Temple and Schur bounds for Mn₅ as a ring of 5 with second-neighbour bonds

Sites 1, 3 are Mn²⁺ (s = 5/2); sites 2, 4, 5 are Mn³⁺ (s = 2). H = Σ J Sᵢ·Sⱼ over 10 bonds (model values, cm⁻¹):
J = 20 on 4–5
J = 12 on 2–4, 2–5
J = 10 on 1–2, 1–4, 1–5, 3–4, 3–5
J = 9 on 2–3
J = 2 on 1–3
Bound E(S), the lowest energy of total spin S, and find the ground state's spin.

Bounds are rounded outwards (lower ones down, upper ones up), and the squared elements w and the terms of Schur's sum are rounded up. Errors and differences come from the printed numbers.

With S(…) summing spins, H is H₀ = 2 S₁·S₃ + 20 S₄·S₅ + 12 S₂·S(4,5) + 10 S(1,3)·S(2,4,5) plus V = −S₂·S₃. If S(1,3), S(4,5) and S(2,4,5) have spins a, b and c, H₀ has Kambe's levels ε = −4 a(a+1) + 4 b(b+1) + c(c+1) + 5 S(S+1) − 173.5. Also −S₂·S₃ ≥ −2×(5/2) = −5.

By Weyl, a sector's nth level is at least its nth ε − 5; ρ is this bound for n = 2. Its first Kambe state has ⟨H⟩ = η ≥ E, where each bond of V adds J × projection factors × the dot product of the groups it joins. V's squared elements w to other states follow from 6j symbols, and only nonzero ones are listed. Temple gives E ≥ η − Σw/(ρ − η) if η < ρ. The Schur complement gives E ≥ L if L < ρ and Σ w/(ε − 5 − L) ≤ η − L.

S = 2, 75 multiplets: (a, b, c) = (5, 1, 3) at ε = −243.5, (5, 2, 3) at −227.5, (5, 2, 4) at −219.5, (4, 0, 2) at −217.5, …
  η = −243.5 − 1×(2/3)×(1/2)×(−18) = −237.5, and ρ = −232.5.
  To (4, 1, 2) at −209.5: w < 1.0186
  To (4, 1, 3) at −203.5: w < 0.81482
  Temple: E ≥ −237.5 − 1.83342/5 ≥ −237.8667.
  Schur: L = −237.5722 works, as 1.0186/23.0722 + 0.81482/29.0722 ≤ 0.044149 + 0.028028 = 0.072177 ≤ 0.0722.

S = 1, 51 multiplets: (a, b, c) = (5, 2, 4) at ε = −239.5, (4, 1, 3) at −223.5, (5, 3, 4) at −215.5, (4, 2, 3) at −207.5, …
  η = −239.5 − 1×(1/2)×(1/2)×(−24) = −233.5, and ρ = −228.5.
  To (4, 2, 3) at −207.5: w < 1.528
  To (4, 2, 4) at −199.5: w < 0.3056
  Temple: E ≥ −233.5 − 1.8336/5 ≥ −233.8668.
  Schur: L = −233.583 works, as 1.528/21.083 + 0.3056/29.083 ≤ 0.07248 + 0.01051 = 0.08299 ≤ 0.083.

Diagonalization certifies −237.554115 ≤ E(2) ≤ −237.554114. Errors from that upper end, relative to η − E ≈ −237.5 + 237.554114 = 0.054114, with Schur and Ritz keeping the lowest Kambe states exactly:
  Weyl: ≥ −248.5 (20227%)
  Temple: ≥ −237.8667 (578%)
  1 to 3 states: ≥ −237.5722 (33%), ≤ −237.5 (100%)
  5 states: ≥ −237.5613 (13%), ≤ −237.5316 (42%)
  9 states: ≥ −237.554134 (0.037%), ≤ −237.55395 (0.30%)
  17 states: ≥ −237.554115 (<0.01%), ≤ −237.554114 (<0.01%)
With the true second level, about −223.182, in place of ρ, Temple's formula would give −237.5 − 1.83342/14.318 ≈ −237.6281, an error of 137%.

For other spins Weyl gives E(3) ≥ −232.5 from (5, 0, 2), E(0) ≥ −220.5 from (5, 3, 5), E(4) ≥ −192.5 from (5, 0, 2), and no less for the rest. So S = 2 is lowest, by between −233.583 + 237.554114 = 3.971114 and −233.5 + 237.554115 = 4.054115 cm⁻¹.